A particle in a floor plan of ten rectangles

· A · ·
B C D E
F G H I
J · · ·

The columns are 4, 3, 2 and 4 wide, and the rows, from the top, 2, 2, 1 and 2 high. Bound the lowest eigenvalue λ of the continuum −∇² in the lettered region, with ψ = 0 on its walls. How much does λ rise when one rectangle is removed?

Bounds, including those on each rise, are rounded outwards (lower ones down, upper ones up). Gaps and rises come from the printed bounds.

Enlarging the region lowers λ, so the enclosing 13×7 box gives λ ≥ π²(1/169 + 1/49) ≥ 0.2598. Rounding it into a disc of the same area 53 also lowers it (Faber–Krahn), so λ ≥ 2.4048²π/53 ≥ 0.3427. Along a wall-to-wall chord of length ℓ, the kinetic energy is at least π²/ℓ² per unit probability. Summed over the axis-parallel chords through a point, 1/ℓ² is 1/169 + 1/25 = 194/4225 in B, C, F and G; 1/25 + 1/16 = 41/400 in J; 1/169 + 1/9 = 178/1521 in D, E, H and I; 1/25 + 1/9 = 34/225 in A. So λ ≥ 194π²/4225 ≥ 0.4531.

The inscribed 4×5 rectangle BFJ gives λ ≤ 41π²/400 ≤ 1.012. A better trial state mixes the normalized ground states of three rectangles, each extended by zero: u₁ on BFJ (4×5, level 1.012), u₂ on BCDEFGHI (13×3, level 1.156) and u₃ on ACG (3×5, level 1.492). Where they overlap, (∫uᵢuⱼ, ∫∇uᵢ·∇uⱼ) is (0.235, 0.107) for u₁u₂; (0.429, 0.195) for u₂u₃. These are rounded to the safe side, and ψ = 10u₁ + 7u₂ + 3u₃ has ∫ψ² ≥ 208.918 and ∫|∇ψ|² ≤ 194.442, so λ ≤ 0.9308.

Hersch's method gives each shared edge its own number p, and adds p∫ψ² over that edge to the energy on one side and −p∫ψ² on the other, which changes nothing in total. Each rectangle then separates into intervals with these Robin coefficients at their ends (∞ at walls), and λ is at least the lowest rectangle's level. The table gives each interval's two coefficients and its ground state, with rounded constants and coordinates measured within the rectangle, and adds up the exact levels, each rounded down.

rectangle | x ends: ground state | y ends: ground state | level ≥
A | (∞, ∞): sin(πx/3) | (−0.7, ∞): sinh(0.570(2−y)) | 1.096 − 0.326 = 0.770
B | (∞, −0.1): sin(0.316x) | (0, ∞): cos(πy/4) | 0.099 + 0.616 = 0.715
C | (0.1, 0.7): sin(0.421(3−x) + 0.54) | (0.6, 0.7): cos(0.728y − 0.69) | 0.177 + 0.529 = 0.706
D | (−0.7, 0.5): cosh(0.714(2−x) + 0.87) | (0.8, ∞): sin(1.10(2−y)) | −0.511 + 1.209 = 0.698
E | (−0.5, ∞): sinh(0.479(4−x)) | (0.5, ∞): sin(1.01(2−y)) | −0.230 + 1.028 = 0.798
F | (∞, 0.6): sin(0.591x) | (0.4, 0): cos(0.593(1−y)) | 0.349 + 0.351 = 0.700
G | (−0.6, 0.1): cosh(0.621(3−x) + 0.16) | (∞, −0.6): sin(1.05y) | −0.386 + 1.108 = 0.722
H | (−0.1, 0.8): sin(0.426(2−x) + 0.49) | (∞, −0.8): sin(0.759y) | 0.181 + 0.576 = 0.757
I | (−0.8, ∞): sinh(0.797(4−x)) | (∞, −0.5): sin(1.17y) | −0.636 + 1.358 = 0.722
J | (∞, ∞): sin(πx/4) | (∞, −0.4): sin(0.380y) | 0.616 + 0.144 = 0.760

Hence λ ≥ 0.698, set by D. Subdividing tightens this. Each row below uses the optimal p on its grid for the lower bound, and Rayleigh–Ritz with piecewise biquadratic functions for the upper one. Graded parts grow as 1:3:5:… from both ends.

parts per side | numbers p | functions | lower | upper | gap/upper | time
1 | 12 | 25 | 0.718 | 0.823 | 13% | 8 ms
2 equal | 64 | 129 | 0.746 | 0.809 | 7.8% | 20 ms
4 equal | 288 | 577 | 0.774 | 0.803 | 3.6% | 40 ms
8 equal | 1216 | 2433 | 0.788 | 0.801 | 1.6% | 0.1 s
8 graded | 1216 | 2433 | 0.7935 | 0.7996 | 0.76% | 0.1 s
16 graded | 4992 | 9985 | 0.7976 | 0.7994 | 0.23% | 0.7 s

The certificate's 0.698 closes 71% of the gap between the chords' 0.4531 and the upper bound 0.7994.

Removing a rectangle can only raise λ. The same method encloses the new level, here for seven of the rectangles, favouring the well-occupied ones, beside the (uncertified) probability that each held before. Rises are measured from [0.7976, 0.7994].

removed | probability | lower | upper | rise
A | 3.4% | 0.8565 | 0.8582 | 7.1% to 7.6%
B | 27% | 1.063 | 1.066 | 32% to 34%
C, which cuts off A | 27% | 0.9902 | 0.9913 | 23% to 25%
F, which cuts off J | 23% | 0.9938 | 0.9975 | 24% to 26%
H | 0.5% | 0.8164 | 0.8194 | 2.1% to 2.8%
I | <0.1% | 0.7992 | 0.8022 | at most 0.58%
J | 12% | 0.9115 | 0.9144 | 14% to 15%